A quadrilateral in the magnetic field B = 6

The vertices are (0, 0), (3, 0), (2, 1) and (0, 2). Bound the lowest eigenvalue λ₁ of the continuum (−i∇ − A)², with curl A = B and hard walls.

Bounds, including that on |A|, are rounded outwards (lower ones down, upper ones up). Percentages come from the printed bounds.

The flux is 6×3.5/2π = 3.34 quanta. Take A = B(−0.2x − 0.6y + 0.5, 0.4x + 0.2y − 0.5).

corner | A/B | squared
(0, 0) | (0.5, −0.5) | 0.5
(3, 0) | (−0.1, 0.7) | 0.5
(2, 1) | (−0.5, 0.5) | 0.5
(0, 2) | (−0.7, −0.1) | 0.5

So |A| ≤ 0.708B, and by the triangle inequality no √λₙ moves faster than 0.708 per unit of B. If the bound so carried for level n exceeds Ritz value n − 1, Lehmann–Goerisch restores tight lower bounds below n. Each step thus spends at least one level. At B = 0, where Lehmann–Goerisch starts the chain from Liu's bound on a higher level, 6.9815 ≤ λ₁ ≤ 6.9816. Each row carries one bound to the next field, checks it against the Ritz value below it, and encloses λ₁ there.

at the old B | new B | carried bound | Ritz | λ₁
λ₂₃ ≥ 104.7 | 0.25 | (√104.7 − 0.177)² ≥ 101.1 | λ₂₂ ≤ 99.08 | 6.984 to 6.985
λ₂₂ ≥ 98.26 | 0.4 | (√98.26 − 0.1062)² ≥ 96.16 | λ₂₁ ≤ 94.58 | 6.988 to 6.989
λ₂₀ ≥ 93.42 | 0.55 | (√93.42 − 0.1062)² ≥ 91.37 | λ₁₉ ≤ 89.63 | 6.995 to 6.996
λ₁₉ ≥ 89.01 | 0.75 | (√89.01 − 0.1416)² ≥ 86.35 | λ₁₈ ≤ 85.41 | 7.006 to 7.007
λ₁₈ ≥ 84.73 | 1.1 | (√84.73 − 0.2478)² ≥ 80.22 | λ₁₇ ≤ 79.46 | 7.036 to 7.037
λ₁₇ ≥ 78.98 | 1.25 | (√78.98 − 0.1062)² ≥ 77.10 | λ₁₆ ≤ 76.28 | 7.052 to 7.053
λ₁₆ ≥ 75.56 | 1.5 | (√75.56 − 0.177)² ≥ 72.51 | λ₁₅ ≤ 71.44 | 7.082 to 7.083
λ₁₅ ≥ 71.07 | 1.8 | (√71.07 − 0.2124)² ≥ 67.53 | λ₁₄ ≤ 67.03 | 7.127 to 7.128
λ₁₄ ≥ 66.62 | 2.05 | (√66.62 − 0.177)² ≥ 63.76 | λ₁₃ ≤ 63.42 | 7.170 to 7.171
λ₁₃ ≥ 63.16 | 2.25 | (√63.16 − 0.1416)² ≥ 60.92 | λ₁₂ ≤ 60.08 | 7.209 to 7.210
λ₁₂ ≥ 59.86 | 2.75 | (√59.86 − 0.354)² ≥ 54.50 | λ₁₁ ≤ 54.28 | 7.320 to 7.321
λ₁₁ ≥ 53.77 | 3 | (√53.77 − 0.177)² ≥ 51.20 | λ₁₀ ≤ 50.74 | 7.384 to 7.385
λ₁₀ ≥ 50.62 | 3.4 | (√50.62 − 0.2832)² ≥ 46.67 | λ₉ ≤ 46.17 | 7.497 to 7.498
λ₉ ≥ 46.04 | 3.95 | (√46.04 − 0.3894)² ≥ 40.90 | λ₈ ≤ 40.58 | 7.675 to 7.676
λ₈ ≥ 40.47 | 4.15 | (√40.47 − 0.1416)² ≥ 38.68 | λ₇ ≤ 38.37 | 7.746 to 7.747
λ₇ ≥ 38.30 | 4.8 | (√38.30 − 0.4602)² ≥ 32.81 | λ₆ ≤ 32.42 | 7.998 to 7.999
λ₆ ≥ 32.36 | 5.35 | (√32.36 − 0.3894)² ≥ 28.08 | λ₅ ≤ 27.89 | 8.238 to 8.239
λ₅ ≥ 27.86 | 5.85 | (√27.86 − 0.354)² ≥ 24.24 | λ₄ ≤ 24.00 | 8.476 to 8.477
λ₄ ≥ 23.97 | 6 | (√23.97 − 0.1062)² ≥ 22.94 | λ₃ ≤ 18.07 | 8.55134 to 8.55138

After 19 steps with 626 quintic functions (4.1 s), 8.55134 ≤ λ₁ ≤ 8.55138, a width of 0.0025% of the magnetic shift, which is about 8.55138 − 6.9815 = 1.56988. Also 12.72 ≤ λ₂ ≤ 12.73 and 18.06 ≤ λ₃ ≤ 18.07. The Landau bound λ₁ ≥ B reaches 70% of λ₁, and the diamagnetic bound, which is the field-free 6.9815, reaches 82%. Uncertified, the field-free state has the position covariance C ≈ [0.148, −0.0258; −0.0258, 0.0786], so its shift B² det C/tr C ≈ 1.74 in the best linear gauge is 1.11 times the true one.